Bottom of the lowest band, from local energies, in a tetragonal lattice with space group P4₂cm

A particle in the infinite continuum has H = −∇² + V, where

V = −C₁ + 2 C₂ + C₃
C₁ = cos x + cos y
C₂ = sin x sin y cos z
C₃ = sin 2z

The coordinates are the phases bᵢ·r of the cell's reciprocal basis, so ∇² = ∂x² + ∂y² + 1.5∂z², with energies in units of ħ²b₁²/2m. Reciprocal vectors G = (h, j, l) have integer entries, and |G|² = h² + j² + 1.5l². Bound the least energy E₀, which is measured from V's mean.

Bounds are rounded outwards (lower ones down, upper ones up). Percentages come from the printed numbers.

Term by term V ≥ −(1×2 + 2×1 + 1×1) = −5, and subdividing the cell proves V ≥ v = −3.19. To improve on E₀ ≥ −3.19, write H = (∇ + ∇S)†·(∇ + ∇S) + ε, with S real and periodic. Here ε = V + ∇²S − |∇S|² is the local energy of exp(−S). The first term is nonnegative and annihilates exp(−S), so min ε ≤ E₀ ≤ max ε (Barta).

Build S from C₁, C₂ and C₃. Each symmetrized wave C below has −∇²C = tC, so its coefficient in ∇Cᵢ·∇Cⱼ is that in CᵢCⱼ times (tᵢ + tⱼ − t)/2.

wave | t | size at most
C₁ | 1 | 2
C₂ | 3.5 | 1
C₃ | 6 | 1
C₄ = cos x cos y | 2 | 1
C₅ = sin x sin y sin z | 3.5 | 1
C₆ = cos 2x + cos 2y | 4 | 2
C₇ = cos 2z | 6 | 1
C₈ = sin 2x sin y cos z + sin x sin 2y cos z | 6.5 | 2
C₉ = cos x sin 2z + cos y sin 2z | 7 | 2
C₁₀ = cos 2x cos 2y | 8 | 1
C₁₁ = cos 2x cos 2z + cos 2y cos 2z | 10 | 2
C₁₂ = cos 2x cos 2y cos 2z | 14 | 1
C₁₃ = sin x sin y sin 3z | 15.5 | 1
C₁₄ = cos 4z | 24 | 1

C₁² = 1 + 2 C₄ + (1/2) C₆, so |∇C₁|² = 1 − (1/2) C₆
C₁C₂ = (1/2) C₈, so ∇C₁·∇C₂ = −(1/2) C₈
C₁C₃ = C₉, so ∇C₁·∇C₃ = 0
C₂² = 1/8 − (1/8) C₆ + (1/8) C₇ + (1/8) C₁₀ − (1/8) C₁₁ + (1/8) C₁₂, so |∇C₂|² = 7/16 − (3/16) C₆ + (1/16) C₇ − (1/16) C₁₀ + (3/16) C₁₁ − (7/16) C₁₂
C₂C₃ = (1/2) C₅ + (1/2) C₁₃, so ∇C₂·∇C₃ = (3/2) C₅ − (3/2) C₁₃
C₃² = 1/2 − (1/2) C₁₄, so |∇C₃|² = 3 + 3 C₁₄

For S = s₁C₁ + s₂C₂ + s₃C₃, ε has mean −s₁² − 0.4375 s₂² − 3 s₃², and its terms include C₁ times −1 − s₁, C₂ times 2 − 3.5 s₂ and C₃ times 1 − 6 s₃.

The coefficients −1, 4/7 and 1/6 would make ∇²S cancel V. Tuned for a term-by-term estimate, S = −0.22 C₁ + 0.57 C₂ + 0.16 C₃ gives
ε = −0.26734375 − 0.78 C₁ + 0.005 C₂ + 0.04 C₃ − 0.2736 C₅ + 0.08511875 C₆ − 0.02030625 C₇ − 0.1254 C₈ + 0.02030625 C₁₀ − 0.06091875 C₁₁ + 0.14214375 C₁₂ + 0.2736 C₁₃ − 0.0768 C₁₄.
The waves add up to at most 2.9547 in size, so E₀ ≥ −3.223, which is no better than v.

Tuned for the true minimum, S = −0.42 C₁ + 0.35 C₂ + 0.15 C₃ gives
ε = −0.29749375 − 0.58 C₁ + 0.775 C₂ + 0.1 C₃ − 0.1575 C₅ + 0.11116875 C₆ − 0.00765625 C₇ − 0.147 C₈ + 0.00765625 C₁₀ − 0.02296875 C₁₁ + 0.05359375 C₁₂ + 0.1575 C₁₃ − 0.0675 C₁₄.
At (0, 0, 0), ε ≈ −1.295, and subdivision proves −1.388 ≤ ε ≤ 1.27 everywhere.

Since min ε is concave in S, it can be maximized numerically, and then proved by subdivision. The listed waves join S in order of their terms' sizes in the last ε above. The shortfall is measured from the upper end of −0.9230 ≤ E₀ ≤ −0.9229, which Ritz's method and a Schur complement give in 538 fully symmetric functions (the ground state is positive, so it has that symmetry).

waves in S | rounded coefficients of C₁, C₂, C₃ | E₀ ≥ | relative shortfall | time
C₁, C₂ and C₃ | −0.42, 0.35, 0.15 | −1.388 | 50% | 0.1 s
+ C₆, C₈ | −0.62, 0.37, 0.15 | −1.239 | 34% | 0.2 s
+ C₅, C₁₃, C₁₄ | −0.64, 0.46, 0.16 | −1.060 | 15% | 1.3 s
+ C₄, C₇, C₉, C₁₀, C₁₁, C₁₂ | −0.65, 0.48, 0.16 | −1.020 | 11% | 5.6 s
+ 14 more from the previous row's ε | −0.73, 0.51, 0.16 | −0.970 | 5.1% | 1.1 s

The dual of the first row minimizes the energy over densities subject only to the uncertainty relation ⟨−∇²⟩ ≥ (1/4) ⟨C₁⟩²/⟨1 − (1/2) C₆⟩ and those for other mixtures of C₁, C₂ and C₃. These means are uncertified:

mean of | relaxed density | ground state
C₁ | 1.1 | 1.2
C₂ | −0.23 | −0.09
C₃ | −0.43 | −0.17
−∇² | 0.55 | 0.58

Second-order perturbation theory gives −1²×1/1 − 2²×(1/8)/3.5 − 1²×(1/2)/6 ≈ −1.226, which is provably too low, by about 33% of |E₀|.